Order of two Bloch levels at M in a hexagonal lattice with plane group p6

A particle in the infinite continuum has H = −∇² + V, with

V = −0.5 C₁ + 0.2 C₂
C₁ = cos x + cos y + cos(x − y)
C₂ = cos(3x − y) + cos(2x − 3y) + cos(x + 2y)

The coordinates are the phases bᵢ·r of the cell's reciprocal basis, so ∇² = ∂x² + ∂x∂y + ∂y², with energies in units of ħ²b₁²/2m. Reciprocal vectors G = (h, j) have integer entries, and |G|² = h² + hj + j².

At Bloch vector k = (1/2, 0), sector A is even under (x, y) → (−x, −y). Sector B is odd under (−x, −y). Bound their lowest levels, E_A and E_B, and Δ = E_B − E_A.

Bounds are rounded outwards (lower ones down, upper ones up), and each term in a sum's upper bound is rounded up. Percentages, and bounds on Δ for this V, come from the printed numbers.

Term by term V ≥ −(0.5×3 + 0.2×3) = −2.1, and subdividing the cell proves V ≥ v = −1.23.

Sector A has symmetrized waves of kinetic energy 0.25, 0.75, 1.75, …, of which eleven are needed.

function | kinetic energy t | mean square
f₁ = cos(x/2) | 0.25 | 1/2
f₂ = cos(x/2 − y) | 0.75 | 1/2
f₃ = cos(3x/2 − y) | 1.75 | 1/2
f₄ = cos(x/2 + y) | 1.75 | 1/2
f₅ = cos(3x/2) | 2.25 | 1/2
f₆ = cos(5x/2 − y) | 4.75 | 1/2
f₇ = cos(x/2 + 2y) | 5.25 | 1/2
f₈ = cos(3x/2 − 3y) | 6.75 | 1/2
f₉ = cos(5x/2 − 3y) | 7.75 | 1/2
f₁₀ = cos(3x/2 + 2y) | 9.25 | 1/2
f₁₁ = cos(7x/2 − y) | 9.75 | 1/2

C₁f₁ = (1/2) f₁ + f₂ + (1/2) f₃ + (1/2) f₄ + (1/2) f₅
C₂f₁ = (1/2) f₆ + (1/2) f₇ + (1/2) f₈ + (1/2) f₉ + (1/2) f₁₀ + (1/2) f₁₁
Vf₁ = −0.25 f₁ − 0.5 f₂ − 0.25 f₃ − 0.25 f₄ − 0.25 f₅ + 0.1 f₆ + 0.1 f₇ + 0.1 f₈ + 0.1 f₉ + 0.1 f₁₀ + 0.1 f₁₁

So f₁ has energy θ = 0.25 − 0.25 = 0, and squared couplings (after normalization) w₂ = 0.5² = 0.25, w₃ = 0.25² = 0.0625, w₄ = 0.25² = 0.0625, w₅ = 0.25² = 0.0625, w₆ = 0.1² = 0.01, w₇ = 0.1² = 0.01, w₈ = 0.1² = 0.01, w₉ = 0.1² = 0.01, w₁₀ = 0.1² = 0.01 and w₁₁ = 0.1² = 0.01. W = V − v is nonnegative with mean 0.98 in f₁, so Cauchy–Schwarz gives W ≥ |Wf₁⟩⟨Wf₁|/⟨f₁, Wf₁⟩ (Aronszajn). This rank-one term lifts the lowest level of −∇² + v from −0.98 to at least E, for any E between that and the next level, −0.48, at which Σ w/(t + v − E) ≤ 0.98²/(E + 0.98) − 0.98. At E = −0.64 the left side is 0.25/0.16 + 0.125/1.16 + 0.0625/1.66 + 0.01/4.16 + 0.01/4.66 + 0.01/6.16 + 0.01/7.16 + 0.01/8.66 + 0.01/9.16 ≤ 1.563 + 0.108 + 0.038 + 0.003 + 0.003 + 0.002 + 0.002 + 0.002 + 0.002 = 1.723 and the right is at least 1.844, so E_A ≥ −0.64. V averages 0 in f₂, so f₁ + u f₂ has energy (−u + 0.75 u²)/(1 + u²), and u = 0.5 gives E_A ≤ −0.25.

Sector B starts at t = 0.25, 0.75, 1.75, …, of which ten are needed.

function | t | mean square
g₁ = sin(x/2) | 0.25 | 1/2
g₂ = sin(3x/2 − y) | 1.75 | 1/2
g₃ = sin(x/2 + y) | 1.75 | 1/2
g₄ = sin(3x/2) | 2.25 | 1/2
g₅ = sin(5x/2 − y) | 4.75 | 1/2
g₆ = sin(x/2 + 2y) | 5.25 | 1/2
g₇ = sin(3x/2 − 3y) | 6.75 | 1/2
g₈ = sin(5x/2 − 3y) | 7.75 | 1/2
g₉ = sin(3x/2 + 2y) | 9.25 | 1/2
g₁₀ = sin(7x/2 − y) | 9.75 | 1/2

C₁g₁ = −(1/2) g₁ + (1/2) g₂ + (1/2) g₃ + (1/2) g₄
C₂g₁ = −(1/2) g₅ − (1/2) g₆ − (1/2) g₇ + (1/2) g₈ + (1/2) g₉ + (1/2) g₁₀
Vg₁ = 0.25 g₁ − 0.25 g₂ − 0.25 g₃ − 0.25 g₄ − 0.1 g₅ − 0.1 g₆ − 0.1 g₇ + 0.1 g₈ + 0.1 g₉ + 0.1 g₁₀

Here θ = 0.25 + 0.25 = 0.5, and w₂ = 0.25² = 0.0625, w₃ = 0.25² = 0.0625, w₄ = 0.25² = 0.0625, w₅ = 0.1² = 0.01, w₆ = 0.1² = 0.01, w₇ = 0.1² = 0.01, w₈ = 0.1² = 0.01, w₉ = 0.1² = 0.01 and w₁₀ = 0.1² = 0.01. Now W has mean 1.48, and E = −0.49 lies between −0.98 and −0.48. The sum is 0.125/1.01 + 0.0625/1.51 + 0.01/4.01 + 0.01/4.51 + 0.01/6.01 + 0.01/7.01 + 0.01/8.51 + 0.01/9.01 ≤ 0.124 + 0.042 + 0.003 + 0.003 + 0.002 + 0.002 + 0.002 + 0.002 = 0.180, against 1.48²/0.49 − 1.48 ≥ 2.99, so E_B ≥ −0.49. V averages 0 in g₂, so g₁ + u g₂ has energy (0.5 − 0.5 u + 1.75 u²)/(1 + u²), and u = 0.19 gives E_B ≤ 0.46.

So far −0.24 ≤ Δ ≤ 1.1, which leaves the order open. Now let P project on a sector's n functions of least kinetic energy, listed above or not. Ritz's upper bound ignores the rest. Schur's lower bound keeps the couplings to them, but lowers V to −1.23 among them. Aronszajn's lowers W = V + 1.23 ≥ 0 to WP(PWP)⁻¹PW, and also bounds the second level, which Temple's inequality needs.

sector | n | Ritz (upper) | Schur | Aronszajn | Temple | (upper − best lower)/splitting | time
A | 1 | 0.00 | −0.84 | −0.64 | −5.89 | 90% | 4 ms
A | 4 | −0.355 | −0.429 | −0.413 | −0.479 | 8.2% | 4 ms
A | 9 | −0.3929 | −0.3977 | −0.3975 | −0.4203 | 0.65% | 3 ms
A | 21 | −0.39678 | −0.39718 | −0.39717 | −0.40039 | 0.055% | 5 ms
A | 48 | −0.39714477 | −0.39714499 | −0.39714499 | −0.39714954 | 3.1×10⁻⁵% | 9 ms
B | 1 | 0.50 | −0.49 | −0.49 | no bound | 140% | 3 ms
B | 4 | 0.41 | 0.20 | 0.25 | −2.16 | 23% | 3 ms
B | 9 | 0.323 | 0.309 | 0.310 | −0.023 | 1.8% | 4 ms
B | 21 | 0.31280 | 0.31247 | 0.31248 | 0.29261 | 0.045% | 5 ms
B | 48 | 0.31249945 | 0.31249927 | 0.31249927 | 0.31247556 | 2.5×10⁻⁵% | 9 ms

Hence 0.70964404 ≤ Δ ≤ 0.70964444, and A is lower. Among all the levels at this k (uncertified), E_A is band 1 and E_B is band 2.

First-order perturbation theory gives Δ = 0.5. Second order gives 0 − 0.25/0.5 − 0.125/1.5 − 0.0625/2 − 0.01/4.5 − 0.01/5 − 0.01/6.5 − 0.01/7.5 − 0.01/9 − 0.01/9.5 ≈ −0.6238 for A, which is provably too low, by about 32% of |Δ|. For B it gives 0.5 − 0.125/1.5 − 0.0625/2 − 0.01/4.5 − 0.01/5 − 0.01/6.5 − 0.01/7.5 − 0.01/9 − 0.01/9.5 ≈ 0.3762, which is provably too high, by about 9.0% of |Δ|.

By Hellmann–Feynman, ⟨C⟩ is a level's slope in that term's amplitude. The means in the converged states are uncertified, and the last column is proved.

term | mean in f₁ | in state A | in g₁ | in state B | Δ without the term
C₁ | 1/2 | 1.72 | −1/2 | 0.31 | [−0.000001, 0.000001]
C₂ | 0 | 0.003 | 0 | −0.18 | [0.748, 0.749]